Casimir bounds for Fe₁₀Mn₂ as a 12-site fragment of the triangular lattice

Sites 1, 3…11 are Fe³⁺ (s = 5/2); sites 2, 12 are Mn³⁺ (s = 2). H = Σ J Sᵢ·Sⱼ over 19 bonds (model values, cm⁻¹):
J = 60 on 1–4, 1–5, 4–5, 6–7, 9–10, 9–11, 10–11
J = 40 on 3–6, 4–7, 6–8, 7–9
J = 10 on 1–2, 2–5, 3–4, 3–7, 7–8, 8–9, 10–12, 11–12
Bound E₀, the lowest of its 1.5×10⁹ energies, by splitting H into solvable pieces.

Bounds, including those in the coupled state's steps, are rounded outwards (lower ones down, upper ones up). Gaps, the slack and its shares come from the printed numbers.

If H is a sum of pieces, E₀ is at least the sum of their lowest eigenvalues. S(A) sums the spins on the sites A, so S(A)² = Σ s(s+1) + 2Σ Sᵢ·Sⱼ. Two such spins of sizes a and b, coupled to c (written a ⊗ b → c), have S(A)·S(B) = [c(c+1) − a(a+1) − b(b+1)]/2. Images are under the 8 symmetries generated by (10 11), (1 5) and (1 10)(2 12)(3 8)(4 9)(5 11).

Minimizing each bond, E₀ ≥ −4×10×2×(5/2 + 1) − 7×60×(5/2)×(5/2 + 1) − 4×10×(5/2)×(5/2 + 1) − 4×40×(5/2)×(5/2 + 1) = −5705. That would need S₇·S(3,4,6,8,9) = −5×8.75 = −43.75, below its minimum −33.75.

A star is a site with some of its neighbours. A linear program shares the couplings among stars:
  10 S₄·S(1,3,5,7) ≥ −10×(5/2)×(10 + 1) = −275; likewise S₉·S(7,8,10,11)
  10 S₁·S(2,4,5) ≥ −10×(5/2)×(7 + 1) = −200; likewise S₅·S(1,2,4), S₁₀·S(9,11,12) and S₁₁·S(9,10,12)
  20 S₄·S(1,5,7) ≥ −20×(5/2)×(15/2 + 1) = −425; likewise S₉·S(7,10,11)
  40 S₆·S(3,7,8) ≥ −40×(5/2)×(15/2 + 1) = −850
  10 S₇·S(3,4,6) ≥ −10×(5/2)×(15/2 + 1) = −212.5; likewise S₇·S(6,8,9)
  20 S₁·S(4,5) ≥ −20×(5/2)×(5 + 1) = −300; likewise S₅·S(1,4), S₁₀·S(9,11) and S₁₁·S(9,10)
Pairs in several pieces get their full J: 2×20 + 2×10 = 60 on 1–4, 1–5; 20 + 2×10 = 40 on 4–7; 40 + 2×10 = 60 on 6–7 (and pairs equivalent by symmetry). So E₀ ≥ −2×275 − 4×200 − 2×425 − 850 − 2×212.5 − 4×300 = −4675. No weights do better: ⟨Sᵢ·Sⱼ⟩ = −5 on 1–2, 2–5, 10–12, 11–12; −7.5 on 1–4, 1–5, 4–5, 9–10, 9–11, 10–11; −6.25 on 3–4, 3–6, 3–7, 4–7, 6–8, 7–8, 7–9, 8–9; −8.75 on 6–7 obeys all such inequalities at this energy. But it makes S(1,4,5)² = 26.25 + 2×(−3×7.5) = −18.75, below its minimum 0.75.

Adding triangles:
  30 S₆·S(3,7,8) ≥ −30×(5/2)×(15/2 + 1) = −637.5
  30 S₇·S(4,6,9) ≥ −30×(5/2)×(15/2 + 1) = −637.5
  30 S(1,4,5)² ≥ 30×(1/2)×(3/2) = 22.5; likewise S(9,10,11)²
  10 S₂·S(1,5) ≥ −10×2×(5 + 1) = −120; likewise S₁₂·S(10,11)
  5 S(3,4,7)² ≥ 5×(1/2)×(3/2) = 3.75; likewise S(7,8,9)²
  10 S₆·S(3,8) ≥ −10×(5/2)×(5 + 1) = −150
Pairs in several pieces get their full J: 30 + 10 = 40 on 3–6, 4–7; 2×30 = 60 on 6–7 (and pairs equivalent by symmetry). Subtract the squares' s(s+1) terms, 210×8.75 = 1837.5. So E₀ ≥ −637.5 − 637.5 + 2×22.5 − 2×120 + 2×3.75 − 150 − 1837.5 = −3450. Bicliques such as S(1,5)·S(2,4) gain nothing.

S(A)², S(B)² and S(A)·S(B) commute, so mixed pieces are solvable too, bonded or not:
  −4 S(1,4,5)·S(2,3,7) + 16 S(1,4,5)² is least at 1/2 ⊗ 7 → 15/2: −4×3.5 + 16×0.75 = −2 [2 images]
  14 S₄·S(1,3,5,7) + 2 S(1,3,5,7)² is least at 5/2 ⊗ 8 → 11/2: 14×(−22.5) + 2×72 = −171 [2 images]
  14 S(1,5)·S(2,4) + 12 S(1,5)² + 2 S(2,4)² is least at 3 ⊗ 9/2 → 3/2: 14×(−16.5) + 12×12 + 2×24.75 = −37.5 [2 images]
  40 S₆·S(3,7,8) + 3 S(3,7,8)² is least at 5/2 ⊗ 15/2 → 5: 40×(−21.25) + 3×63.75 = −658.75
  20 S₇·S(4,6,9) ≥ −20×(5/2)×(15/2 + 1) = −425
  10 S₇·S(4,9) ≥ −10×(5/2)×(5 + 1) = −150
  −6 S₃·S₈ ≥ −6×(5/2)×(5/2) = −37.5
Pairs in several pieces get their full J: 14 − 4 = 10 on 1–2, 3–4; 4 − 4 = 0 on 1–3, 1–7, 2–4; 32 + 2×14 = 60 on 1–4; 32 + 24 + 4 = 60 on 1–5; 6 + 4 = 10 on 3–7; 6 − 6 = 0 on 3–8; 20 + 14 + 10 − 4 = 40 on 4–7; 40 + 20 = 60 on 6–7 (and pairs equivalent by symmetry). Subtract the squares' s(s+1) terms, 173×8.75 + 4×6 = 1537.75. So E₀ ≥ −2×2 − 2×171 − 2×37.5 − 658.75 − 425 − 150 − 37.5 − 1537.75 = −3230.

Any state's mean energy bounds E₀ from above. A collinear state with 2, 4, 6, 9, 12 down frustrates 1–5, 3–7, 7–8, 10–11 and gives −5×375 − 4×250 − 2×62.5 − 4×50 + 2×62.5 + 2×375 = −2325. In a coupled state Sᵢ acts as gᵢS(A) (projection theorem), with g = 1 at first. Joining A to B adds the energy K times the product S(A)·S(B), where K = Σ J gᵢgⱼ over the bonds between them:
  Align S(2,4) to 9/2: g = 4/9 for s = 2 and 5/9 for s = 5/2.
  Align S(3,7,8) to 15/2: g = 1/3, inner bonds 2×10×6.25 = 125.
  Align S(9,12) to 9/2: g = 4/9 for s = 2 and 5/9 for s = 5/2.
  S₁ with S₅, 5/2 ⊗ 5/2 → 2: product (6 − 8.75 − 8.75)/2 = −5.75, K = 60, energy −345; g scales by 1/2 and 1/2.
  S₁₀ with S₁₁, 5/2 ⊗ 5/2 → 2: product (6 − 8.75 − 8.75)/2 = −5.75, K = 60, energy −345; g scales by 1/2 and 1/2.
  S(1,5) with S(2,4), 2 ⊗ 9/2 → 5/2: product (8.75 − 6 − 24.75)/2 = −11, K = 2×10×(4/9)×(1/2) + 2×60×(1/2)×(5/9) = 340/9, energy −3740/9; g scales by (6 − 11)/8.75 = −4/7 and 11/7.
  S(3,7,8) with S₆, 15/2 ⊗ 5/2 → 5: product (30 − 63.75 − 8.75)/2 = −21.25, K = 2×40×(1/3) + 60×(1/3) = 140/3, energy −2975/3; g scales by (63.75 − 21.25)/30 = 17/12 and −5/12.
  S(1,2,4,5) with S(3,6,7,8), 5/2 ⊗ 5 → 5/2: product (8.75 − 8.75 − 30)/2 = −15, K = 10×(17/36)×(55/63) + 40×(17/36)×(55/63) > 20.6128, energy < −309.19; g scales by (8.75 − 15)/8.75 = −5/7 and 12/7.
  S(1…8) with S(10,11), 5/2 ⊗ 2 → 9/2: product (24.75 − 8.75 − 6)/2 = 5, K = 0, energy 0; g scales by (8.75 + 5)/24.75 = 5/9 and 4/9.
  S(1…8,10,11) with S(9,12), 9/2 ⊗ 9/2 → 0: product (0 − 24.75 − 24.75)/2 = −24.75, K = 40×(85/189)×(5/9) + 10×(85/189)×(5/9) + 2×60×(2/9)×(5/9) + 2×10×(2/9)×(4/9) > 29.2827, energy < −724.74.
So E₀ ≤ 125 − 2×345 − 3740/9 − 2975/3 − 309.19 − 724.74 < −3006.1, with S = 0.

method | certified E₀ | relative gap to −3057.9
19 bonds | ≥ −5705.0 | 87%
+ 78 stars | ≥ −4675.0 | 53%
+ 8 triangles | ≥ −3450.0 | 13%
+ 5 bicliques | ≥ −3450.0 | 13%
10 pieces as above | ≥ −3230.0 | 5.6%
best mixed pieces found on pairs, ≤ 6 connected sites, stars or bicliques (0.2 s) | ≥ −3214.5 | 5.1%
SDP, ⟨O†O⟩ ≥ 0 for O linear in the spins (26 moments, <0.1 s) | ≥ −3655.0 | 20%
SDP, O quadratic (654 moments, 0.4 s) | ≥ −3078.0 | 0.66%
collinear | ≤ −2325.0 | 24%
coupled | ≤ −3006.1 | 1.7%
matrix-product state (80 multiplets kept, S = 2, 3 s) | ≤ −3057.9 | 0

Uncertified ⟨Sᵢ·Sⱼ⟩, averaged over images, in the matrix-product state (coupled state in brackets): −3.39 (−2.44) on 1–2, −4.56 (−3.06) on 1–4, −2.75 (−5.75) on 1–5, −5.90 (−6.18) on 3–4, −7.01 (−7.08) on 3–6, 6.02 (6.25) on 3–7, −6.52 (−6.18) on 4–7, −6.98 (−7.08) on 6–7. The last split's slack, −3057.9 + 3230 = 172.1, divides among its pieces by how far their means in that state (from unrounded correlations) exceed their minima:
piece | mean | minimum | share with images
−4 S(1,4,5)·S(2,3,7) + 16 S(1,4,5)² | 42.6 | −2 | 52%
20 S₇·S(4,6,9) | −400.4 | −425 | 14%
10 S₇·S(4,9) | −130.4 | −150 | 11%
14 S(1,5)·S(2,4) + 12 S(1,5)² + 2 S(2,4)² | −29.6 | −37.5 | 9%
14 S₄·S(1,3,5,7) + 2 S(1,3,5,7)² | −163.2 | −171 | 9%
40 S₆·S(3,7,8) + 3 S(3,7,8)² | −651.8 | −658.75 | 4%
−6 S₃·S₈ | −37.31 | −37.5 | <0.5%
Rounding makes the shares total 99%.